Is there a complete gap above band 1 of an oblique lattice with plane group p2?

An atom in the infinite continuum has H = −∇² + V with

V = 1.5 cos x − cos(x + y).

The coordinates are the phases bᵢ·r of the cell's reciprocal basis, so ∇² = ∂x² + 0.5∂x∂y + 2∂y², with energies in units of ħ²b₁²/2m. Reciprocal vectors G = (h, j) have integer entries, and |G|² = h² + 0.5hj + 2j². Bound Δ = min E₂(k) − max E₁(k), over the whole Brillouin zone of the primitive cell. Γ is the point k = 0.

Bounds are rounded outwards (lower ones down, upper ones up), and squared distances are rounded up. Percentages and bounds on Δ come from the printed numbers, unless marked “before rounding” or “by slope”.

Term by term, V ≥ v = −(1.5×1 + 1×1) = −2.5. Treated as separate oscillators (uncertified), the wells give Δ ≈ 1.2.

well at (in units of π) | per primitive cell | V | curvatures κ | quanta √(2κ) | lowest level
(1, 1) | 1 | −2.50 | 0.671, 4.33 | 1.16, 2.94 | −0.45

Symmetry and time reversal leave 1/2 of the zone, a polygon with corners (4/31, −16/31), (−4/31, 16/31), (19/31, −14/31), (12/31, 14/31) and (12/31, −17/31), where |k|² ≤ 20/31. Plane waves up to a cutoff give upper bounds. On the rest H(k) ≥ d(G) = (|G| − |k|max)² − 2.5. If every d exceeds 0.6, subtracting Σ V|G⟩⟨G|V/(d − 0.6) over them (Schur) gives a lower matrix, whose levels below 0.6 are lower bounds at every k. Where a coarse search puts the edges, the two matrices give:

G² up to | waves | least d | E₁ at (1/2, −1/2) | E₂ at (0, 1/2)
5 | 13 | (√7 − 0.803)² − 2.5 ≈ 0.9 | [−1.419, −0.573] | [−0.322, −0.058]
10 | 27 | (√12.5 − 0.803)² − 2.5 ≈ 5.0 | [−0.6179, −0.6124] | [−0.0927, −0.0905]
20.5 | 51 | (√22.5 − 0.803)² − 2.5 ≈ 13.0 | [−0.614486, −0.614460] | [−0.091577, −0.091522]

With 51 waves, the symmetry points and corners show that Δ ≤ −0.091 + 0.615 = 0.524:

k | levels for V = 0 | E₁ | E₂
Γ | 0, 1 (×2) | [−0.869, −0.868] | [0.493, 0.494]
(1/2, 0) | 1/4 (×2) | [−0.859, −0.858] | [0.380, 0.381]
(0, 1/2) | 1/2 (×2) | [−0.621, −0.620] | [−0.092, −0.091]
(1/2, −1/2) | 5/8 (×2) | [−0.615, −0.614] | [−0.084, −0.083]
(4/31, −16/31) | 16/31 (×2) | [−0.621, −0.620] | [−0.089, −0.088]
(19/31, −14/31) | 20/31 (×3) | [−0.625, −0.624] | [−0.068, −0.067]

In between, use that H(k) − |k|² is affine in k. Cut the domain into six cells and freeze the lowest state of each centre. Its energy is at least E₁ and convex in k, so the corners prove E₁ ≤ −0.411:

corners | top Ritz value there
(0, 0), (−4/31, 16/31), (12/31, 14/31) | −0.746, −0.467, −0.466
(4/31, −16/31), (0, 0), (8/31, −1/31) | −0.411, −0.846, −0.824
(4/31, −16/31), (19/31, −14/31), (8/31, −1/31) | −0.439, −0.515, −0.769
(4/31, −16/31), (19/31, −14/31), (12/31, −17/31) | −0.556, −0.542, −0.613
(8/31, −1/31), (0, 0), (12/31, 14/31) | −0.849, −0.800, −0.442
(8/31, −1/31), (19/31, −14/31), (12/31, 14/31) | −0.832, −0.458, −0.452

For E₂, cut the domain afresh, and in each cell add to the lower matrix a large multiple of the projector on the centre's lowest state. That has rank one, so the least eigenvalue μ is still at most E₂. For any point c, μ − |k − c|² is concave in k, so its least value at the corners bounds the whole cell. With rounded entries this gives E₂ ≥ −0.594:

corners | μ there | c | squared distance to c | least difference
(0, 0), (−4/31, 16/31), (12/31, 14/31) | 0.492, −0.226, −0.085 | (−0.01, 0.5) | 0.498, 0.014, 0.153 | −0.240
(4/31, −16/31), (0, 0), (8/31, −1/31) | −0.259, 0.476, 0.418 | (4/31, −16/31) | 0, 0.517, 0.517 | −0.259
(4/31, −16/31), (19/31, −14/31), (8/31, −1/31) | −0.172, −0.133, 0.398 | (0.33, −0.49) | 0.045, 0.089, 0.408 | −0.222
(4/31, −16/31), (19/31, −14/31), (12/31, −17/31) | −0.090, −0.072, −0.079 | (0.35, −0.49) | 0.054, 0.078, 0.008 | −0.150
(8/31, −1/31), (0, 0), (12/31, 14/31) | 0.422, 0.469, −0.138 | (0.38, 0.44) | 0.490, 0.616, 0.001 | −0.147
(8/31, −1/31), (19/31, −14/31), (12/31, 14/31) | 0.404, −0.200, −0.181 | (0.5, −0.01) | 0.063, 0.378, 0.413 | −0.594

Conversely, E₁ ≥ −0.614486 at (1/2, −1/2) and E₂ ≤ −0.091522 at (0, 1/2), so Δ ≤ 0.522964. The slack is the distance to that, as a share of its size. Now bisect the worst cell repeatedly, each half keeping its parent's bound if that is better. Here the corner values and distances aren't rounded. For comparison, the last column uses only that √(E + 2.5) has slope at most 1 in k, with at least as many cells.

cells | max E₁ ≤ | min E₂ ≥ | Δ ≥ | slack | time | Δ ≥, by slope
3 + 3 | −0.251 | −0.819 | −0.568 | 209% | 11 ms | −4.418
6 + 6 | −0.411 | −0.586 | −0.175 | 133% | 27 ms | −2.623
24 + 24 | −0.536 | −0.142 | 0.394 | 25% | 0.1 s | −0.782
100 + 100 | −0.6101 | −0.0936 | 0.5165 | 1.2% | 0.6 s | 0.071
400 + 400 | −0.614460 | −0.091577 | 0.522883 | 0.015% | 2.4 s | 0.364

So 0.522883 ≤ Δ ≤ 0.522964, and the gap is complete. Before rounding, the cutoff's uncertainty in the two levels behind the upper bound makes up nearly all of this interval. Discarding the cells whose bounds rule them out puts the maximum within 0.21 of (1/2, −1/2) and the minimum within 0.18 of (0, 1/2), up to symmetry, so the gap is indirect. The oscillator estimate is about 2.3 times the gap.

The same proof at other depths gives:

V scaled by | max E₁ | min E₂ | Δ
0.25 | [0.457, 0.458] | [0.405, 0.408] | [−0.053, −0.049]
0.5 | [0.139, 0.142] | [0.314, 0.317] | [0.172, 0.178]
0.75 | [−0.224, −0.223] | [0.130, 0.131] | [0.353, 0.355]
1 | [−0.614486, −0.614460] | [−0.091577, −0.091522] | [0.522883, 0.522964]

The gap opens between 0.25 and 0.5 times this depth.